Density-matrix bounds for quartet SiC⁺ as its bond stretches, (7e, 8o)

The bond length is set to r = 1.5, 1.82, 2.2, 2.6, 3.1, 3.6 and 4.5 Å. At each point H is the Coulomb Hamiltonian of 7 electrons in the 8 natural orbitals of a ⁴A₂ CASSCF/cc-pVTZ solution, with 6 inner orbitals (4 a₁, 1 b₁, 1 b₂) kept full. This finite model is defined by its integrals in double precision, and its lower bounds say nothing about the continuum.

Orbitals at 1.82 Å (C2v labels; main atomic weights):
1 (a₁): σ; C 2s 49%, Si 3s 27%
2 (a₁): σ*; Si 3s 61%, Si 3p 20%
3 (a₁): σ on C; C 2p 65%, C 2s 20%
4 (b₁), 5 (b₂): π; C 2p 76%, Si 3p 23%
6 (b₁), 7 (b₂): π*; Si 3p 73%, C 2p 23%
8 (a₁): σ*; Si 3p 50%, C 2p 22%

E(r) is H's lowest quartet eigenvalue, in millihartree (mEh) from −326.354 hartree. The correlation energy will mean its depth below Φ, the high-spin determinant of these orbitals with most weight in that state. How do the lower bounds hold up along this path, and what do they prove about its shape?

Energy bounds are rounded outwards (lower ones down, upper ones up). The gaps and percentages that follow come from the printed numbers.

⟨H⟩ is linear in the one- and two-electron density matrices (the moments), so its minimum under conditions that every state obeys is a lower bound, here certified in interval arithmetic. The minimizing moments are called the optimum. With annihilators a, occupations n = a†a and their total N, ⟨B†B⟩ ≥ 0 for any linear combination B of monomials aa (D), a†a† (Q) or a†a (G). For aaa (T1) or a†aa (T2), the three-electron terms cancel in ⟨B†B + BB†⟩ ≥ 0. With S_z = S = 3/2, the sum rules are ⟨X(N↑ − 5)⟩ = ⟨X(N↓ − 2)⟩ = ⟨XS₊⟩ = 0 for X = 1 or a†a.

Full CI gives the trial state Ψ (⁴A₂), which is numerically exact, so the gaps below are the lower bounds' own slack.
r | natural occupations | weight of Φ | correlation energy | E ≤
1.5 Å | 1.99 1.90 1.01 1.00 1.00 0.05 0.05 0.01 | 0.93 | 58.2 | 2.621
1.82 Å | 1.98 1.91 1.01 0.98 0.98 0.06 0.06 0.02 | 0.91 | 72.5 | −72.892
2.2 Å | 1.96 1.91 1.00 0.96 0.96 0.07 0.07 0.05 | 0.88 | 93.3 | −43.086
2.6 Å | 1.95 1.92 0.96 0.90 0.90 0.13 0.13 0.09 | 0.81 | 117 | 1.294
3.1 Å | 1.95 1.93 0.91 0.75 0.75 0.29 0.29 0.12 | 0.64 | 158 | 33.28
3.6 Å | 1.95 1.93 1.00 1.00 1.00 0.05 0.04 0.04 | 0.94 | 48.5 | 41.258
4.5 Å | 1.95 1.93 1.00 1.00 1.00 0.05 0.04 0.04 | 0.94 | 48.4 | 46.516

Lower bounds, with each gap as a share of the correlation energy:
r | DQ | DQG | DQG+T1 | DQG+T1+T2
1.5 Å | −377 (652%) | −5.28 (14%) | −1.22 (6.6%) | 2.385 (0.41%)
1.82 Å | −651 (797%) | −84.97 (17%) | −78.74 (8.1%) | −73.414 (0.72%)
2.2 Å | −853 (868%) | −58.63 (17%) | −50.85 (8.3%) | −44.141 (1.1%)
2.6 Å | −986 (844%) | −16.77 (15%) | −8.66 (8.5%) | −0.577 (1.6%)
3.1 Å | −1089 (710%) | 16.80 (10%) | 23.47 (6.2%) | 30.96 (1.5%)
3.6 Å | −1162 (2481%) | 37.33 (8.1%) | 40.566 (1.4%) | 41.233 (0.052%)
4.5 Å | −1299 (2780%) | 40.58 (12%) | 46.146 (0.76%) | 46.511 (0.010%)
mean seconds | 0.3 | 0.4 | 0.9 | 6.8

Next is the DQG optimum, uncertified. An eigenvalue is the least value of a condition's mean square over B with coefficients of norm 1 (– if above −10⁻⁵). At 3.1 Å another quartet is so close that the optimum may resemble a mixture of states.
r | DQG gap | largest difference from Ψ's occupations | T1 eigenvalue | T2 eigenvalue | gap closed by T1
1.5 Å | 7.901 | 0.026 | −0.0057 | −0.012 | 51%
1.82 Å | 12.078 | 0.034 | −0.012 | −0.017 | 52%
2.2 Å | 15.544 | 0.042 | −0.026 | −0.027 | 50%
2.6 Å | 18.064 | 0.052 | −0.035 | −0.041 | 45%
3.1 Å | 16.48 | 0.078 | −0.037 | −0.055 | 40%
3.6 Å | 3.928 | 0.065 | −0.023 | −0.035 | 82%
4.5 Å | 5.936 | 0.13 | −0.027 | −0.037 | 94%

At 1.82 Å, Ψ has the leading weights |22111000⟩ 0.912, |21201100⟩ 0.011, |21210010⟩ 0.011 (digits are occupations of that point's natural orbitals, in order). The DQG optimum violates T1, for example on orbitals 2 [σ*], 4, 5 [π] and 6, 7 [π*]. Take B₁ = a₅↑a₄↑a₂↑ and B₂ = a₇↑a₆↑a₂↑ (braces are anticommutators).
rounded mean of | Ψ | DQG
{B₁†, B₁} = n₂↑n₄↑n₅↑ + (1−n₂↑)(1−n₄↑)(1−n₅↑) = 1 − n₂↑ − n₄↑ − n₅↑ + n₂↑n₄↑ + n₂↑n₅↑ + n₄↑n₅↑ | 0.928 | 0.918
{B₂†, B₂} = n₂↑n₆↑n₇↑ + (1−n₂↑)(1−n₆↑)(1−n₇↑) | 0.007 | 0.002
{B₁†, B₂} = [n₂↑ + (1−n₂↑)]a†₄↑a†₅↑a₇↑a₆↑ = a†₄↑a†₅↑a₇↑a₆↑ | 0.065 | 0.081
In the last column the cross term's size exceeds the Cauchy–Schwarz limit √(0.918×0.002) = 0.043. For B = B₁ − 8B₂, ⟨B†B + BB†⟩ = 0.918 + 64×0.002 − 16×0.081 = −0.250, against 0.336 in Ψ. Alone, this 2×2 block gives E ≥ −84.87, closing 0.8% of the gap.

That optimum also violates T2, for example on orbitals 1 [σ], 2 [σ*], 4, 5 [π] and 6, 7 [π*]. Take B₁ = a†₇↑a₄↑a₁↓, B₂ = a†₂↑a₅↓a₄↑ and B₃ = a†₅↑a₆↑a₁↓, with {B₂†, B₃} = 0.
rounded mean of | Ψ | DQG
{B₁†, B₁} = n₁↓n₄↑(1−n₇↑) + (1−n₁↓)(1−n₄↑)n₇↑ = n₇↑ + n₁↓n₄↑ − n₁↓n₇↑ − n₄↑n₇↑ | 0.9323 | 0.9198
{B₂†, B₂} = (1−n₂↑)n₄↑n₅↓ + n₂↑(1−n₄↑)(1−n₅↓) | 0.0263 | 0.0291
{B₃†, B₃} = n₁↓(1−n₅↑)n₆↑ + (1−n₁↓)n₅↑(1−n₆↑) | 0.0140 | 0.0070
{B₁†, B₂} = [n₄↑ + (1−n₄↑)]a†₁↓a†₂↑a₇↑a₅↓ = a†₁↓a†₂↑a₇↑a₅↓ | −0.0471 | −0.0630
{B₁†, B₃} = −[n₁↓ + (1−n₁↓)]a†₄↑a†₅↑a₇↑a₆↑ = −a†₄↑a†₅↑a₇↑a₆↑ | −0.0654 | −0.0814
For B = B₁ + 2B₂ + 8B₃, the last column gives ⟨B†B + BB†⟩ = 0.9198 + 4×0.0291 + 64×0.0070 − 4×0.0630 − 16×0.0814 = −0.0702, against 0.6987 in Ψ. Alone, this 3×3 block gains next to nothing.

At 2.6 Å, where the DQG gap is largest in mEh, Ψ has the leading weights |22111000⟩ 0.810, |22100110⟩ 0.059, |22001101⟩ 0.021. The DQG optimum violates T1, for example on orbitals 1 [σ], 4, 5 [π] and 6, 7 [π*]. Take B₁ = a₅↑a₄↑a₁↓ and B₂ = a₇↑a₆↑a₁↓.
rounded mean of | Ψ | DQG
{B₁†, B₁} = n₁↓n₄↑n₅↑ + (1−n₁↓)(1−n₄↑)(1−n₅↑) = 1 − n₁↓ − n₄↑ − n₅↑ + n₁↓n₄↑ + n₁↓n₅↑ + n₄↑n₅↑ | 0.839 | 0.812
{B₂†, B₂} = n₁↓n₆↑n₇↑ + (1−n₁↓)(1−n₆↑)(1−n₇↑) | 0.079 | 0.055
{B₁†, B₂} = [n₁↓ + (1−n₁↓)]a†₄↑a†₅↑a₇↑a₆↑ = a†₄↑a†₅↑a₇↑a₆↑ | 0.218 | 0.231
In the last column the cross term's size exceeds the Cauchy–Schwarz limit √(0.812×0.055) = 0.211. For B = B₁ − 3B₂, ⟨B†B + BB†⟩ = 0.812 + 9×0.055 − 6×0.231 = −0.079, against 0.242 in Ψ. Alone, this 2×2 block gives E ≥ −16.74, closing 0.2% of the gap.

That optimum also violates T2, for example on orbitals 1 [σ], 2 [σ*], 4 [π] and 6 [π*]. Take B₁ = a†₄↓a₂↓a₁↓ and B₂ = a†₁↑a₆↑a₁↓.
rounded mean of | Ψ | DQG
{B₁†, B₁} = n₁↓n₂↓(1−n₄↓) + (1−n₁↓)(1−n₂↓)n₄↓ = n₄↓ + n₁↓n₂↓ − n₁↓n₄↓ − n₂↓n₄↓ | 0.926 | 0.913
{B₂†, B₂} = (1−n₁↑)n₁↓n₆↑ + n₁↑(1−n₁↓)(1−n₆↑) | 0.016 | −0.001
{B₁†, B₂} = −[n₁↓ + (1−n₁↓)]a†₁↑a†₂↓a₆↑a₄↓ = −a†₁↑a†₂↓a₆↑a₄↓ | −0.048 | −0.057
The last column's −0.001 for B₂ is already impossible, and the cross term makes it worse. For B = B₁ + 10B₂, ⟨B†B + BB†⟩ = 0.913 − 100×0.001 − 20×0.057 = −0.327, against 1.566 in Ψ. Alone, this 2×2 block gains next to nothing.

At 4.5 Å, Ψ has the leading weights |22111000⟩ 0.935, |02111200⟩ 0.022, |20111020⟩ 0.018. The DQG optimum violates T1, for example on orbitals 2 [Si 3sσ], 7 [Si 3pπ] and 8 [Si 3p]. For B = a₈↑a₇↑a₂↓, {B†, B} = n₂↓n₇↑n₈↑ + (1−n₂↓)(1−n₇↑)(1−n₈↑) = 1 − n₂↓ − n₇↑ − n₈↑ + n₂↓n₇↑ + n₂↓n₈↑ + n₇↑n₈↑ has the mean 0.002 in Ψ, but −0.025 in that optimum. Alone, this inequality, the better of two tried, gives E ≥ 41.90, closing 22% of the gap.

One point's lower bound and another's upper bound enclose E(4.5 Å) − E(1.82 Å), which the trial energies put at 119.408.
conditions | at least | at most | width over that
DQG | 40.58 − (−72.892) = 113.472 | 46.516 − (−84.97) = 131.486 | 15%
DQG+T1 | 46.146 − (−72.892) = 119.038 | 46.516 − (−78.74) = 125.256 | 5.2%
DQG+T1+T2 | 46.511 − (−72.892) = 119.403 | 46.516 − (−73.414) = 119.93 | 0.44%
DQG proves that 1.82 Å is the lowest of these points in this orbital space, whereas DQ cannot rule out 1.5 Å, 2.2 Å, 2.6 Å, 3.1 Å, 3.6 Å or 4.5 Å.